Quantum bond vibrations in a C₁₈H₁₂⁺ skeleton with one five-membered ring, two six-membered rings and one seven-membered ring

In a Su–Schrieffer–Heeger model without Coulomb terms, 17 π electrons in all, each of spin ½, move on 18 carbon atoms, bonded along 1–2–3–4–5–6–7–8–9–3, 1–18–17–4, 7–13–14–15–16–12–13, 8–10–11–12. The one-electron matrix h has −t on each of the 21 bonds, and each t is the coordinate of its own untruncated oscillator, with the potential (t − 1)²/κ and the quantum ω. In units of an unstrained bond's hopping, κ = 1 and ω = 0.05. Enclose the ground energy E, counted from the free oscillators' zero-point energy.

Bounds are rounded outwards (lower ones down, upper ones up), and both terms of a bond's energy are rounded so as to lower it. The tables' gaps come from the printed numbers.

At t = 1, det(x + h) = x¹⁸ − 21x¹⁶ + 180x¹⁴ − 2x¹³ − 819x¹² + 26x¹¹ + 2156x¹⁰ − 128x⁹ − 3348x⁸ + 302x⁷ + 2980x⁶ − 352x⁵ − 1391x⁴ + 182x³ + 279x² − 26x − 17. The occupied Hückel levels are −2.471, −2.212, −1.759, −1.548, −1.253, −1.229, −0.863, −0.652, −0.390, the last singly, which before rounding give −24.363. A Lewis structure that doubles 1–18, 2–3, 4–17, 5–6, 7–13, 8–9, 10–11, 12–16, at t = 2, gives E ≤ −8·3 = −24.

At any geometry the electrons' energy is at least −tr|X| − μ, with X = h − μ, and tr|X| ≤ tr(A + XA⁻¹X)/2 for every matrix A > 0. That is quadratic in the t's, so H lies above a set of softened harmonic oscillators. For μ = 0 and a diagonal A, each atom adds −A/2. A bond gains −ct², with c the mean of 1/A on its two atoms, and its ground energy is −c/(1 − κc) + (ω/2)(√(1 − κc) − 1).
A = 2.5, as in McClelland's bound, gives E ≥ −18·1.25 − 21(0.6667 + 0.0057) = −36.6204. Better, take A = 2.4 on the twelve atoms with two bonds and 2.8 on the six atoms with three bonds:
seven bonds of type 2–2: c = 5/12, 1 − κc = 7/12, energy −0.7143 − 0.006
ten bonds of type 2–3: c = 65/168, 1 − κc = 103/168, energy −0.6311 − 0.0055
four bonds of type 3–3: c = 5/14, 1 − κc = 9/14, energy −0.5556 − 0.005
So E ≥ −(12·2.4 + 6·2.8)/2 − 7·0.7203 − 10·0.6366 − 4·0.5606 = −36.4505.

From above, relaxing the bonds to t = 1 + κp, with p the bond order, moves the levels to −3.83, −3.47, −2.78, −2.52, −2.04, −1.92, −1.44, −1.13, −0.56, at an elastic cost of 7.242. From the unrounded levels, that determinant gives E ≤ −31.578, and mixing in states with one phonon and one electron–hole pair gives E ≤ −31.629 (40 ms). The tables give upper minus lower bound relative to the upper bound's gain over Hückel, here 7.266. The choice A = |X|, with μ at the Fermi level, makes the inequality exact at one geometry, but here μ lies on the half-filled level, so |X| is singular. The first two rows are worked above, and the last bound is a separate certificate with a full matrix A.
A | E ≥ | gap
a number | −36.6204 | 69%
by number of bonds | −36.4505 | 66%
optimized (0.5 s) | −32.075 | 6.1%

The optimized A leaves frequencies of 0.03 to 0.79 times ω. Against the determinant it loses 0.497, 56% of that in the potential's minimum and 44% in zero-point energy, while the phonon admixture gains 0.051. Uncertified:
bonds | relaxed t | mean t in the lower bound
1–2 | 1.74 | 1.74
1–18 | 1.57 | 1.57
2–3, 7–13 | 1.53 | 1.53
3–4 | 1.51 | 1.50
3–9, 4–17 | 1.57 | 1.56
4–5 | 1.49 | 1.50
5–6 | 1.75 | 1.74
6–7 | 1.52 | 1.52
7–8 | 1.46 | 1.47
8–9 | 1.60 | 1.61
8–10 | 1.54 | 1.50
10–11 | 1.67 | 1.73
11–12 | 1.61 | 1.55
12–13 | 1.50 | 1.49
12–16 | 1.40 | 1.48
13–14 | 1.55 | 1.51
14–15 | 1.56 | 1.60
15–16 | 1.75 | 1.65
17–18 | 1.73 | 1.73

one change | range of relaxed t | E ≥, optimized A | E ≤ | gap
ω = 0.03 | as above | −31.987 | −31.609 | 5.2%
ω = 0.3 | as above | −33.099 | −31.839 | 17%
ω = 0.5 | as above | −33.828 | −31.974 | 24%
ω = 1 | as above | −35.464 | −32.238 | 41%
κ = 0.1 | 1.05 to 1.07 | −25.161 | −25.089 | 9.9%
κ = 0.2 | 1.09 to 1.15 | −25.930 | −25.816 | 7.8%
κ = 0.3 | 1.13 to 1.22 | −26.695 | −26.542 | 7.0%
κ = 1.2 | 1.47 to 1.92 | −33.631 | −33.085 | 6.3%
κ = 1.5 | 1.55 to 2.19 | −35.979 | −35.271 | 6.5%